Rabi model with a Kerr term: bounds on ⟨σz⟩

A doublet (σz = ±1, σ₊ = σ₋† = |↑⟩⟨↓|) couples to an untruncated oscillator a. In units of a's quantum,
H = a†a + 0.5σz + 0.2a†²a² + 0.6(a + a†)(σ₊ + σ₋).
Enclose ⟨σz⟩ in the lowest of the states that H connects to |0,↑⟩ (no quanta).

Bounds are rounded outwards (lower ones down, upper ones up), and pivots are rounded down. Widths come from the printed numbers.

aσ₋ annihilates |0,↑⟩, and a†σ₋ and a†σ₊ alternately generate |0,↑⟩, |1,↓⟩, |2,↑⟩, |3,↓⟩, |4,↑⟩, …. In this chain d(n) = ⟨n|H|n⟩ and β(n) = ⟨n−1|H|n⟩², counting sites from 0.
|2j,↑⟩: d(2j) = 2j + 0.5 + 0.2(2j)(2j−1) = 0.8j² + 1.6j + 0.5, β(2j) = 0.36(2j).
|2j+1,↓⟩: d(2j+1) = (2j+1) − 0.5 + 0.2(2j+1)(2j) = 0.8j² + 2.4j + 0.5, β(2j+1) = 0.36(2j+1).
Thus d = 0.5, 0.5, 2.9, 3.7, 6.9, 8.5, 12.5, 14.9, … and β = 0, 0.36, 0.72, 1.08, 1.44, 1.8, 2.16, 2.52, ….

The lowest state is a trial state for H + εσz, whose lowest level therefore obeys E(ε) ≤ E(0) + ε⟨σz⟩. So E(0) is needed from above, and E(±ε) from below. The state ψ = (81, −100, 30, −8, 1) has Σψ² = 17526 and Σdψ² = 3280.5 + 5000 + 2610 + 236.8 + 6.9 = 11134.2, and the links subtract 2(8100√0.36 + 3000√0.72 + 240√1.08 + 8√1.44) ≥ 15329.1, so ⟨H⟩ ≤ (11134.2 − 15329.1)/17526 ≤ −0.2393. Its own value of σz, (6561 − 10000 + 900 − 64 + 1)/17526 ≈ −0.148, is no bound.

For ε = 0.05, d(2j) = 0.8j² + 1.6j + 0.55 and d(2j+1) = 0.8j² + 2.4j + 0.45. For any weight q > 0, a link can lower the energy by at most qψ(n)² + (β/q)ψ(n−1)², by a completed square. So H ≥ diag R, with R(n) = d(n) − q(n) − β(n+1)/q(n+1) and q(0) = 0. The weights q(2j) = 1.2(2j) and q(2j+1) = 1.2(2j+1) give
R(2j) = 0.8j² + 1.6j + 0.55 − 1.2(2j) − 0.3 = 0.8j² − 0.8j + 0.25,
R(2j+1) = 0.8j² + 2.4j + 0.45 − 1.2(2j+1) − 0.3 = 0.8j² − 1.05.
Beyond site 4, R(n) ≥ R(5) = 2.15 ≥ x = −0.2487, so there the pivots of H − x, eliminated inwards by p(n) = d(n) − x − β(n+1)/p(n+1), are at least q(n). From q(5) = 6, rounding down:
p(4): 7.1987 − 1.8/6 → 6.8987
p(3): 3.8987 − 1.44/6.8987 → 3.6899
p(2): 3.1987 − 1.08/3.6899 → 2.906
p(1): 0.6987 − 0.72/2.906 → 0.4509
p(0): 0.7987 − 0.36/0.4509 → 0.0002
All are positive, so E(0.05) ≥ −0.2487.

For ε = −0.05, d(2j) = 0.8j² + 1.6j + 0.45 and d(2j+1) = 0.8j² + 2.4j + 0.55. The same q gives R(2j) = 0.8j² − 0.8j + 0.15 and R(2j+1) = 0.8j² − 0.95. Beyond site 4, R(n) ≥ R(5) = 2.25 ≥ x = −0.2339, and from q(5) = 6:
p(4): 7.0839 − 1.8/6 → 6.7839
p(3): 3.9839 − 1.44/6.7839 → 3.7716
p(2): 3.0839 − 1.08/3.7716 → 2.7975
p(1): 0.7839 − 0.72/2.7975 → 0.5265
p(0): 0.6839 − 0.36/0.5265 → 0.0001
So E(−0.05) ≥ −0.2339.

Hence ⟨σz⟩ ≥ (−0.2487 + 0.2393)/0.05 = −0.188 and ⟨σz⟩ ≤ (−0.2393 + 0.2339)/0.05 = −0.108. With more digits in the energies:
last site kept | ε | lower | upper | width/range of σz
2 | ±0.1 | −0.74 | 0.07 | 0.41
2 | ±0.01 | −1.55 | 1.26 | 1.4
2 | ±0.001 | −14.1 | 13.8 | 14
4 | ±0.1 | −0.22 | −0.07 | 0.075
4 | ±0.01 | −0.159 | −0.137 | 0.011
4 | ±0.001 | −0.184 | −0.112 | 0.036
7 | ±0.1 | −0.22 | −0.07 | 0.075
7 | ±0.01 | −0.155 | −0.141 | 0.0070
7 | ±0.001 | −0.1488 | −0.1473 | 7.5e-4

The curvature −E″(0) ≈ 1.4 adds about 1.4|ε| to the width at small ε, while errors in the energies are divided by |ε|. From the row with last site 7 and ε = ±0.001, −0.1488 ≤ ⟨σz⟩ ≤ −0.1473.